Closed-walk bounds for the Kitaev model on a partly bond-decorated martini lattice, K = (3, 2)

Spins 1/2, with their three Pauli matrices Γ, sit on the infinite martini lattice with an extra site on each bond of one kind. Its 2D cell has seven sites (A1 to A3, B, C1 to C3), and B(0,−1) is B shifted by (0,−1) cells. Each cell's nine bonds form two symmetry classes:
class 1, K₁ = 3: A1–C1, A1–C2, A2–C1, A2–C3, A3–C2, A3–C3 (making hexagons)
class 2, K₂ = 2: A1–B(0,−1), A2–B, A3–B(−1,0) (original bonds, making three-arm stars)
A site uses a different Γ for each of its bonds in H = Σ K ΓᵢΓⱼ. Bound the ground-state energy per site, e, without assuming a flux sector.

Bounds are rounded outwards (lower ones down, upper ones up), and any percentage after “over” down. Gaps come from the printed bounds.

Kitaev's mapping turns H into free Majorana fermions with conserved bond signs uᵢⱼ = −uⱼᵢ = ±1. For the best signs, e = −⟨|ε|⟩/2, averaged over the eigenvalues ε of Mᵢⱼ = iKuᵢⱼ. Row sums show |ε| ≤ 8. The moments μₙ = ⟨εⁿ⟩ count closed walks, and odd loops cancel against their reverses. Let w₁ be the mean product of iu around these loops, from −1 (π flux) to 1:
w₁: A1–C1–A2–C3–A3–C2, one hexagon a cell
With ΣK² = 22 at A1, 12 at B and 18 at C1,
  μ₂ = 132/7
  μ₄ = 4068/7
  μ₆ = 141480/7 + (8748/7)w₁
  μ₈ = 746172 + (769824/7)w₁
  μ₁₀ = 199946232/7 + (47282940/7)w₁

Per cell, M maps the amplitudes of four B and C sites onto only three A sites, so 1/7 of the modes are zero in every sector. Leaving those out makes μ₀ = 6/7. Cauchy–Schwarz gives e ≥ −√(μ₀μ₂)/2 ≥ −2.0102. An even polynomial that touches t = |ε| from above at 4 and 6 uses more:
  71424 + 9328t² − 128t⁴ + t⁶ − 48000t = (t − 4)²(t − 6)²(124 + 20t + t²) ≥ 0.
Averaging gives 48000⟨|ε|⟩ ≤ 1280616/7 + (8748/7)w₁, which is at most 1289364/7, at w₁ = 1. So e ≥ −107447/56000 > −1.9187.

For a trial sector, take u = 1 along each bond as listed, but −1 on A1–B(0,−1), repeated in every cell. Then w₁ = 1, and this sector has μ₄ = 4068/7 and μ₆ = 150228/7. Hölder's inequality gives e ≤ −√(μ₂³/μ₄)/2 ≤ −1.6984, and polynomials under |ε| of degree 8, 12, 16, 20 and 60 give −1.8896, −1.9068, −1.9112, −1.9114 and −1.9115. An uncertified band sum is −1.9115.

Any even polynomial above |ε| on [0, 8] bounds e from below once every loop is given its worst flux. A linear program picks one of each degree, and Sturm's theorem checks it. The last two columns describe the uncertified optimum, and like the gap they use the loop relations.
degree | loop types | e ≥ | with loop relations | relative gap to −1.9115 | touches at t | w₁
2 | 0 | −2.0102 | −2.0102 | 5.2% | 4.7 | –
4 | 0 | −1.9495 | −1.9495 | 2.0% | 4.2, 8.0 | –
6 | 1 | −1.9152 | −1.9152 | 0.19% | 3.4, 6.4 | 1
8 | 1 | −1.9137 | −1.9137 | 0.12% | 3.3, 6.2, 8.0 | 1
10 | 1 | −1.9120 | −1.9120 | 0.026% | 3.2, 5.0, 6.5 | 1
12 | 2 | −1.9118 | −1.9118 | 0.016% | 3.1, 4.7, 6.5, 8.0 | 1
14 | 3 | −1.9117 | −1.9116 | 0.0052% | 3.1, 4.2, 6.0, 6.6 | 1
16 | 5 | −1.9117 | −1.9116 | 0.0052% | 3.1, 4.2, 5.9, 6.0, 6.6, 8.0 | 1
18 | 6 | −1.9117 | −1.9116 | 0.0052% | 3.0, 3.8, 4.6, 6.1, 6.7 | 1
20 | 8 | −1.9117 | −1.9116 | 0.0052% | 3.0, 3.7, 4.5, 6.1, 6.7, 8.0 | 1
The 43 loop relations at degree 20 are the linear inequalities that follow when two loops' signs fix that of a third.

The best lower bound is the table's entry for degree 14 with loop relations, from a separate polynomial that isn't printed. So −1.9116 ≤ e ≤ −1.9115. At degree 20 with the loop relations, w₁ ≤ 0.99 would force e ≥ −1.9113, so over 99% of those hexagons have zero flux.